The ground-state spin of spins 3/2 on a triangulated polyhedron with 17 vertices

All 17 sites have spin s = 3/2. H = Σ J Sᵢ·Sⱼ over 45 bonds:
J = 1 on the path 1–2–…–17, 1–4, 1–6, 1–7, 2–4, 2–7, 2–16, 2–17, 3–12, 3–16, 4–6, 4–12, 5–11, 5–12, 6–9, 6–11, 7–9, 7–17, 8–14, 8–17, 9–11, 9–14, 10–13, 10–14, 11–13, 12–16, 13–15, 13–16, 14–17, 15–17
Without diagonalizing, which total spin from 1/2 to 51/2 has the least energy E(S)? M is the total Sᶻ.

Bounds are rounded outwards (lower ones down, upper ones up). Differences and the percentage come from the printed bounds.

Lieb–Mattis fails on the loop 1–2–4–1, with its 3 antiferromagnetic bonds. A best collinear state turns 2, 6, 8, 10, 12, 15 down and frustrates 15 bonds, for an energy −101.25 + 2×33.75 = −33.75 and |M| = 15/2. Others tie with it at |M| = 3/2, 9/2 and 21/2.

S(A) sums the spins on the sites A, and a ⊗ b → c gives the sizes of two spins and of their sum. In a coupled state Sᵢ acts as gᵢS(A) (projection theorem), with g = 1 at first. Joining A to B adds the energy K times the product S(A)·S(B), where K = Σ J gᵢgⱼ over the bonds between them:
  Align S(1,3,5,9,13,17) to 9: g = 1/6.
  Align S(2,6,8,10,12,15) to 9: g = 1/6.
  Align S(4,7,11,14,16) to 15/2: g = 1/5.
  S(1,3,5,9,13,17) with S(2,6,8,10,12,15), 9 ⊗ 9 → 9: product (90 − 90 − 90)/2 = −45, K = 15×1×(1/6)×(1/6) = 5/12, energy −18.75; g scales by 1/2 and 1/2.
  S(1,2,3,5,6,8,9,10,12,13,15,17) with S(4,7,11,14,16), 9 ⊗ 15/2 → 3/2: product (3.75 − 90 − 63.75)/2 = −75, K = 30×1×(1/12)×(1/5) = 0.5, energy −37.5.
So min E ≤ −18.75 − 37.5 = −56.25, with S = 3/2. A matrix-product state certifies E(1/2) ≤ −60.061. Any sector with a lower bound above that is out.

Split H − 6.5M into solvable pieces and their symmetry images, whose minima add up to a lower bound. M′ is a piece's own M:
  0.1 S₂·S(1,3) − 0.45M′ is least at 3/2 ⊗ 3 → 7/2: 0.1×0 − 0.45×(7/2) = −1.575; likewise S₆·S(1,5), S₉·S(8,10), S₁₂·S(3,5), S₁₃·S(10,15) and S₁₇·S(8,15)
  0.1 S₄·S(1,3,5) − 0.45M′ is least at 3/2 ⊗ 9/2 → 4: 0.1×(−4.25) − 0.45×4 = −2.225; likewise S₁₄·S(8,10,15)
  0.1 S₄·S(2,6,12) is least at 3/2 ⊗ 9/2 → 3: 0.1×(−8.25) = −0.825; likewise S₁₄·S(9,13,17)
  0.1 S₄·S(1,2,3,5,6,12) − 0.05M′ is least at 3/2 ⊗ 9 → 15/2: 0.1×(−15) − 0.05×(15/2) = −1.875; likewise S₁₄·S(8,9,10,13,15,17)
  0.2 S(1,2,4)² − M′ is least at spin 3/2: 0.2×3.75 − 1×(3/2) = −0.75 [12 images]
  0.25 S(1,2,7)² − 1.25M′ is least at spin 3/2: 0.25×3.75 − 1.25×(3/2) = −0.9375 [12 images]
  0.25 S(2,7,17)² − 0.75M′ is least at spin 1/2: 0.25×0.75 − 0.75×(1/2) = −0.1875; likewise S(2,16,17)², S(6,7,9)², S(6,9,11)², S(11,12,13)² and S(12,13,16)²
Bonds in several pieces get their full J: 0.5 + 0.4 + 0.1 = 1 on 1–2; 2×0.4 + 2×0.1 = 1 on 1–4, 2–4; 2×0.5 = 1 on 1–7, 2–7, 2–17 (and bonds equivalent by symmetry). The pieces' fields total 2×1.25 + 2×1 + 3×0.45 + 0.05 = 5.9 on 1, 3, 5, 8, 10, 15; 2×1.25 + 2×1 + 2×0.75 + 0.45 + 0.05 = 6.5 on 2, 6, 9, 12, 13, 17; 6×1 + 0.45 + 0.05 = 6.5 on 4, 14; 4×1.25 + 2×0.75 = 6.5 on 7, 11, 16. The field missing on single spins costs at most 6×0.6×(3/2) = 5.4. Subtract the squares' s(s+1) terms, 77.625. The sum is −6×1.575 − 2×2.225 − 2×0.825 − 2×1.875 − 12×0.75 − 12×0.9375 − 6×0.1875 − 5.4 − 77.625 = −123.7, so at M = S, E(S) ≥ −123.7 + 6.5S. That reaches −60.061 at S ≈ 9.79, and excludes S ≥ 21/2.

A moment bound minimizes ⟨H⟩ requiring only ⟨O†O⟩ ≥ 0 for spin polynomials O of a given degree, and that S² acts as S(S+1) in the moments used. Optimality adds two facts about a sector's lowest state: ⟨[H, Sᵢ·Sⱼ×Sₖ]⟩ = 0, and ⟨[O, [H, O]]⟩ ≥ 0 for O = Σ c Sᵢ·Sⱼ. Certified bounds on E(S) (costs are for S = 1/2), with a dash where one wasn't run:
S | multiplets | degree 1 (21 moments, <0.1 s) ≥ | degree 2 (934, 2 s) ≥ | + optimality (934, 4 s) ≥ | trial ≤
1/2 | 6.5×10⁷ | −84.168 | −61.318 | −61.202 | −60.061
3/2 | 1.2×10⁸ | −84.376 | −61.301 | −61.182 | −59.987
5/2 | 1.6×10⁸ | −84.181 | −60.904 | −60.771 | −59.545
7/2 | 1.9×10⁸ | −83.597 | −60.092 | −59.947 | –
9/2 | 1.9×10⁸ | −82.612 | −58.839 | – | –
11/2 | 1.8×10⁸ | −81.214 | −57.129 | – | –
13/2 | 1.6×10⁸ | −79.390 | −54.945 | – | –
15/2 | 1.3×10⁸ | −77.131 | −52.279 | – | –
17/2 | 9.7×10⁷ | −74.427 | −49.124 | – | –
19/2 | 6.9×10⁷ | −71.271 | −45.474 | – | –
The spins not listed are already excluded.

Degree 1 removes none; degree 2 removes S = 9/2 to 19/2; optimality removes S = 7/2. E(1/2) is enclosed to 1.141 (1.9% of 60.061). The bounds don't decide among S = 1/2, 3/2 and 5/2. The trial energy for S = 3/2 is 0.074 above that for 1/2, and E(3/2) is enclosed to 1.195.

Uncertified, symmetrized ⟨Sᵢ·Sⱼ⟩ at S = 1/2 in the last relaxation (trial state in brackets), for one bond of each symmetry class: −1.67 (−1.65) on 1–2, −1.36 (−1.34) on 1–4, −1.24 (−1.16) on 1–7, −1.08 (−1.07) on 2–4, −1.24 (−1.24) on 2–7, −1.40 (−1.32) on 2–17.